Beyond T2 with three-electron density matrices: the dicyanamide ion (C₂N₃⁻), (8e, 8o)

The model geometry is planar C2v, with these bond lengths in Å: C1–N1, C2–N3 1.16; C1–N2, C2–N2 1.26. Angles: N1–C1–N2 180°, N2–C2–N3 180°, C2–N2–C1 141°. H is the Coulomb Hamiltonian of 8 electrons in the 8 natural orbitals of a ¹A₁ CASSCF/cc-pVDZ solution, with 13 inner orbitals (7 a₁, 1 b₁, 5 b₂) kept full. This finite model is defined by its integrals in double precision, and its lower bounds say nothing about the continuum.

Orbitals (C2v labels; main atomic weights):
1 (a₂): π(C1–N1, C2–N3); N1/N3 2p 54%, C 2p 46%
2 (b₂): in-plane π(C1–N1, C2–N3); N1/N3 2p 54%, C 2p 46%
3 (b₁): π(C1–N1, C2–N3); N1/N3 2p 71%, C 2p 22%
4 (a₁): in-plane π(C1–N1, C2–N3); N1/N3 2p 65%, C 2p 28%
5 (a₂): π*(C1–N1, C2–N3); C 2p 53%, N1/N3 2p 46%
6 (b₂): in-plane π*(C1–N1, C2–N3); C 2p 53%, N1/N3 2p 45%
7 (a₁): in-plane π*(C–N); C 2p 49%, N1/N3 2p 35%
8 (b₁): π*(C–N); C 2p 49%, N1/N3 2p 29%

The determinant Φ with occupations |22220000⟩ lies at −239.1034 hartree. E is H's lowest singlet eigenvalue, in millihartree (mEh) from there, and −E will be called the correlation energy. How much of the gap that the two-electron conditions leave do the four three-electron conditions close, and which of them matter?

Energy bounds are rounded outwards (lower ones down, upper ones up). The gaps and percentages that follow come from the printed numbers, except the last sentence's shares, which are rounded to add up to 100%.

⟨H⟩ is linear in the one- and two-electron density matrices (the moments), so its minimum under conditions that every state obeys is a lower bound, here certified in interval arithmetic. The minimizing moments are called the optimum. With annihilators a, occupations n = a†a and their total N, ⟨B†B⟩ ≥ 0 for any linear combination B of monomials aa (D), a†a† (Q) or a†a (G). For aaa (T1) or a†aa (T2), the three-electron terms cancel in ⟨B†B + BB†⟩ ≥ 0. The moments are spin-invariant, and obey the sum rules ⟨X(N − 8)⟩ = ⟨XS_z⟩ = 0 for X = 1 or a†a.

Full CI (468 ¹A₁ functions) gives a state Ψ with the leading weights |22220000⟩ 0.904, |21210110⟩ 0.013, |12121001⟩ 0.011, |22111100⟩ 0.0076, |22022000⟩ 0.0059, |11221100⟩ 0.0056. Ψ proves E ≤ −140.0020 and is numerically exact, so a lower bound's gap to that is its own slack. With two-electron moments alone:
conditions | E ≥ | gap | gap over −E | seconds
DQG | −145.74 | 5.738 | 4.1% | 0.1
DQG+T1 | −143.67 | 3.668 | 2.6% | 0.3
DQG+T1+T2 | −141.147 | 1.145 | 0.82% | 1.7

T1 and T2 each ask only that a sum of two squares be positive. With three-electron moments as further unknowns, each square can be held positive alone: ⟨B†B⟩ ≥ 0 for B of type aaa (D3) and a†a†a† (Q3), which add up to T1, and a†aa (E3) and a†a†a (F3), which add up to T2. The sum rules, now also with X = a†a†aa, tie the 56 electron triples to the 28 pairs. The unknowns grow from 316 to 4,348, and the new conditions are matrices of these sizes, by spatial symmetry.
operators | a₁ | a₂ | b₁ | b₂
D3, Q3, spin 1/2 | 42 | 42 | 42 | 42
D3, Q3, spin 3/2 | 14 | 14 | 14 | 14
E3, F3, spin 1/2 | 128 | 128 | 128 | 128
E3, F3, spin 3/2 | 56 | 56 | 56 | 56

Each line below adds some of them to DQG+T1+T2. An eigenvalue is the least value of a condition's mean square over B with coefficients of norm 1, and the last column has those below −10⁻⁵ of the conditions left out, at the optimum found. That optimum is uncertified. Its three-electron moments do not enter ⟨H⟩ and need not be unique, so one violated inequality can sometimes be mended at no cost, even where the whole condition cannot.
added | E ≥ | gap over −E | share of the DQG+T1+T2 gap closed | seconds | eigenvalues
D3 and Q3 | −141.147 | 0.82% | 0% | 38 | E3 −0.0079, F3 −0.0075
E3 | −140.0490 | 0.034% | 96% | 44 | D3 −0.00020, Q3 −0.0012, F3 −0.0014
F3 | −140.0555 | 0.038% | 95% | 48 | D3 −0.0014, Q3 −0.00013, E3 −0.0017
E3 and F3 | −140.0147 | 0.0091% | 99% | 57 | D3 −0.00009, Q3 −0.00005
all four | −140.0142 | 0.0087% | 99% | 62 | –

With D3 and Q3, the optimum violates E3, for example on orbitals 1, 3 [π(C1–N1, C2–N3)], 5 [π*(C1–N1, C2–N3)], 6 [in-plane π*(C1–N1, C2–N3)] and 7 [in-plane π*(C–N)]. Take B₁ = a†₃↓a₆↑a₅↑ and B₂ = a†₁↓a₇↑a₅↑.
rounded mean of | Ψ | optimum
B₁†B₁ = (1−n₃↓)n₅↑n₆↑ = n₅↑n₆↑ − n₃↓n₅↑n₆↑ | 0.00064 | 0.00034
B₂†B₂ = (1−n₁↓)n₅↑n₇↑ | 0.00041 | 0.00020
B₁†B₂ = −n₅↑a†₁↓a†₆↑a₇↑a₃↓ | −0.00024 | −0.00037
In the last column the cross term's size exceeds the Cauchy–Schwarz limit √(0.00034×0.00020) = 0.00026. For B = B₁ + B₂, ⟨B†B⟩ = 0.00034 + 0.00020 − 2×0.00037 = −0.00020, against 0.00057 in Ψ. T2 lets this pass, because the optimum's ⟨BB†⟩ is about 1.9, which makes up for it. Imposing this 2×2 block alone gains next to nothing.

With E3, the optimum violates F3, for example on orbitals 1 [π(C1–N1, C2–N3)], 2 [in-plane π(C1–N1, C2–N3)], 3 [π(C1–N1, C2–N3)], 4 [in-plane π(C1–N1, C2–N3)], 5 [π*(C1–N1, C2–N3)], 6 [in-plane π*(C1–N1, C2–N3)], 7 [in-plane π*(C–N)] and 8 [π*(C–N)]. Take B₁ = a†₇↑a†₈↑a₁↓, B₂ = a†₅↑a†₆↑a₁↓, B₃ = a†₃↑a†₄↑a₁↓ and B₄ = a†₁↑a†₂↑a₁↓.
rounded mean of | Ψ | optimum
B₁†B₁ = n₁↓(1−n₇↑)(1−n₈↑) = n₁↓ − n₁↓n₇↑ − n₁↓n₈↑ + n₁↓n₇↑n₈↑ | 0.94709 | 0.94708
B₂†B₂ = n₁↓(1−n₅↑)(1−n₆↑) | 0.93420 | 0.93414
B₃†B₃ = n₁↓(1−n₃↑)(1−n₄↑) | 0.00249 | 0.00216
B₄†B₄ = (1−n₁↑)n₁↓(1−n₂↑) | 0.00177 | 0.00148
B₁†B₂ = n₁↓a†₅↑a†₆↑a₈↑a₇↑ | −0.00168 | −0.00171
B₁†B₃ = n₁↓a†₃↑a†₄↑a₈↑a₇↑ | −0.02579 | −0.02597
B₁†B₄ = n₁↓a†₁↑a†₂↑a₈↑a₇↑ | 0.02130 | 0.02157
B₂†B₃ = n₁↓a†₃↑a†₄↑a₆↑a₅↑ | 0.03485 | 0.03516
B₂†B₄ = n₁↓a†₁↑a†₂↑a₆↑a₅↑ | −0.02981 | −0.02993
B₃†B₄ = n₁↓a†₁↑a†₂↑a₄↑a₃↑ | −0.00174 | −0.00139
For B = B₁ − B₂ + 15B₃ − 17B₄, the last column gives ⟨B†B⟩ = 0.94708 + 0.93414 + 225×0.00216 + 289×0.00148 + 2×0.00171 − 30×0.02597 − 34×0.02157 − 30×0.03516 − 34×0.02993 + 510×0.00139 = −0.07764, against 0.28689 in Ψ. T2 lets this pass, because the optimum's ⟨BB†⟩ is about 6.4, which makes up for it. Imposing this 4×4 block alone gains next to nothing.

With F3, the optimum violates E3, for example on orbitals 1 [π(C1–N1, C2–N3)], 2 [in-plane π(C1–N1, C2–N3)], 3 [π(C1–N1, C2–N3)], 4 [in-plane π(C1–N1, C2–N3)], 5 [π*(C1–N1, C2–N3)], 6 [in-plane π*(C1–N1, C2–N3)], 7 [in-plane π*(C–N)] and 8 [π*(C–N)]. Take B₁ = a†₅↓a₃↑a₂↑, B₂ = a†₅↓a₄↑a₁↑, B₃ = a†₅↓a₇↑a₅↑ and B₄ = a†₅↓a₈↑a₆↑.
rounded mean of | Ψ | optimum
B₁†B₁ = n₂↑n₃↑(1−n₅↓) = n₂↑n₃↑ − n₂↑n₃↑n₅↓ | 0.93665 | 0.93652
B₂†B₂ = n₁↑n₄↑(1−n₅↓) | 0.93596 | 0.93583
B₃†B₃ = n₅↑(1−n₅↓)n₇↑ | 0.00197 | 0.00169
B₄†B₄ = (1−n₅↓)n₆↑n₈↑ | 0.00164 | 0.00139
B₁†B₂ = (1−n₅↓)a†₂↑a†₃↑a₄↑a₁↑ | 0.00148 | 0.00145
B₁†B₃ = (1−n₅↓)a†₂↑a†₃↑a₇↑a₅↑ | −0.02546 | −0.02509
B₁†B₄ = (1−n₅↓)a†₂↑a†₃↑a₈↑a₆↑ | 0.02787 | 0.02771
B₂†B₃ = (1−n₅↓)a†₁↑a†₄↑a₇↑a₅↑ | −0.02964 | −0.02941
B₂†B₄ = (1−n₅↓)a†₁↑a†₄↑a₈↑a₆↑ | 0.02226 | 0.02193
B₃†B₄ = (1−n₅↓)a†₅↑a†₇↑a₈↑a₆↑ | −0.00147 | −0.00119
For B = B₁ + B₂ + 16B₃ − 17B₄, the last column gives ⟨B†B⟩ = 0.93652 + 0.93583 + 256×0.00169 + 289×0.00139 + 2×0.00145 − 32×0.02509 − 34×0.02771 − 32×0.02941 − 34×0.02193 + 544×0.00119 = −0.07480, against 0.18591 in Ψ. T2 lets this pass, because the optimum's ⟨BB†⟩ is about 9.0, which makes up for it. Imposing this 4×4 block alone gains next to nothing.

The optima can be compared with Ψ. In this selection, n with no arrow counts both spins, and S is an orbital's spin.
rounded mean of | Ψ | all four | DQG+T1+T2 | DQG
n₁ | 1.956 | 1.956 | 1.955 | 1.953
n₂ | 1.952 | 1.952 | 1.951 | 1.948
n₃ | 1.947 | 1.947 | 1.945 | 1.940
n₄ | 1.945 | 1.945 | 1.944 | 1.940
n₅ | 0.059 | 0.059 | 0.061 | 0.066
n₆ | 0.057 | 0.057 | 0.059 | 0.063
n₇ | 0.046 | 0.046 | 0.047 | 0.049
n₈ | 0.038 | 0.038 | 0.039 | 0.042
a†₅↑a†₅↓a₃↓a₃↑ | −0.078 | −0.078 | −0.079 | −0.099
a†₆↑a†₆↓a₄↓a₄↑ | −0.069 | −0.069 | −0.070 | −0.079
a†₆↑a†₆↓a₂↓a₂↑ | −0.065 | −0.065 | −0.066 | −0.071
S₆·S₇ | −0.011 | −0.011 | −0.011 | −0.008
S₁·S₃ | −0.009 | −0.009 | −0.010 | −0.004

So −140.0142 ≤ E ≤ −140.0020. The three-electron conditions divide the gap by about 1.145/0.0122 = 94, for 36 times the run time. What is left is the sum of the certificate's squares in Ψ. In the one found, before rounding, F3 holds 52%, E3 holds 45% and the others 3%.